Closed-walk bounds for the Γ-matrix Kitaev model on a 1/3-depleted square lattice, K = (3, 3, 2)

Spins 3/2, each with five anticommuting Hermitian matrices Γ that square to 1, sit on an infinite square lattice with 1/3 of its sites removed. Its 2D cell has four sites (A, B, C1, C2), and B(−1,0) is B shifted by (−1,0) cells. Each cell's five bonds form three symmetry classes:
class 1, K₁ = 3: A–B, A–B(−1,0) (making chains)
class 2, K₂ = 3: A–C1, A–C2 (making three-site paths)
class 3, K₃ = 2: C1–C2(0,1) (making dimers)
A site uses a different Γ for each of its bonds in H = Σ K ΓᵢΓⱼ. Bound the ground-state energy per site, e, without assuming a flux sector.

Bounds are rounded outwards (lower ones down, upper ones up). Gaps come from the printed bounds.

Kitaev's mapping turns H into free Majorana fermions with conserved bond signs uᵢⱼ = −uⱼᵢ = ±1. For the best signs, e = −⟨|ε|⟩/2, averaged over the eigenvalues ε of Mᵢⱼ = iKuᵢⱼ. Row sums show |ε| ≤ 12. The moments μₙ = ⟨εⁿ⟩ count closed walks, and odd loops cancel against their reverses. Let w₁, w₂ be the mean product of iu around these loops, from −1 (π flux) to 1:
w₁: A–B–A(1,0)–C1(1,0)–C2(1,1)–A(1,1)–B(0,1)–A(0,1)–C2(0,1)–C1, one decagon a cell
w₂: A–B–A(1,0)–B(1,0)–A(2,0)–C1(2,0)–C2(2,1)–A(2,1)–B(1,1)–A(1,1)–B(0,1)–A(0,1)–C2(0,1)–C1, one 14-site loop a cell
With ΣK² = 36 at A, 18 at B and 13 at C1,
  μ₂ = 20
  μ₄ = 809
  μ₆ = 36914
  μ₈ = 1779491
  μ₁₀ = 88832420 + 131220w₁
  μ₁₂ = 4541110610 + 23934528w₁
  μ₁₄ = 236085250232 + 2743495272w₁ + 14880348w₂

Cauchy–Schwarz gives e ≥ −√μ₂/2 ≥ −2.2361. An even polynomial that touches t = |ε| from above at 2 and 7 uses more:
  18620 + 6015t² − 120t⁴ + t⁶ − 20412t = (t − 2)²(t − 7)²(95 + 18t + t²) ≥ 0.
Averaging gives 20412⟨|ε|⟩ ≤ 78754 for any flux. So e ≥ −39377/20412 > −1.9292.

For a trial sector, take u = 1 along each bond as listed, but −1 on A–B, repeated in every cell. Then w₁ = 1 and w₂ = 1, and this sector has μ₄ = 809 and μ₆ = 36914. Hölder's inequality gives e ≤ −√(μ₂³/μ₄)/2 ≤ −1.5723, and polynomials under |ε| of degree 8, 12, 16, 20 and 60 give −1.6909, −1.7604, −1.8053, −1.8203 and −1.8385. An uncertified band sum is −1.8410.

Any even polynomial above |ε| on [0, 12] bounds e from below once every loop is given its worst flux. A linear program picks one of each degree, and Sturm's theorem checks it. The last two columns describe the uncertified optimum, and like the gap they use the loop relations.
degree | loop types | e ≥ | with loop relations | relative gap to −1.8385 | touches at t | w₁, w₂
2 | 0 | −2.2361 | −2.2361 | 22% | 4.5 | –
4 | 0 | −2.1460 | −2.1460 | 17% | 4.1, 12.0 | –
6 | 0 | −1.9265 | −1.9265 | 4.8% | 2.1, 6.8 | –
8 | 0 | −1.9138 | −1.9138 | 4.1% | 2.0, 6.7, 12.0 | –
10 | 1 | −1.8707 | −1.8707 | 1.8% | 1.5, 5.5, 7.3 | 1
12 | 1 | −1.8685 | −1.8685 | 1.6% | 1.5, 5.4, 7.2, 12.0 | 1
14 | 2 | −1.8606 | −1.8606 | 1.2% | 1.3, 4.6, 6.3, 7.5 | 1, 1
16 | 3 | −1.8600 | −1.8599 | 1.2% | 1.3, 4.5, 6.3, 7.4, 12.0 | 1, 1
18 | 4 | −1.8564 | −1.8561 | 0.96% | 1.2, 3.3, 5.4, 6.8, 7.6 | 1, 1
20 | 7 | −1.8561 | −1.8557 | 0.94% | 1.2, 3.2, 5.4, 6.8, 7.5 | 1, 1
The 46 loop relations at degree 20 are the linear inequalities that follow when two loops' signs fix that of a third.

The best lower bound is the table's entry for degree 20 with loop relations, from a separate polynomial that isn't printed. So −1.8557 ≤ e ≤ −1.8385. The 0.0172 between the bounds is too wide for this energy argument to fix the sign of w₁ or w₂.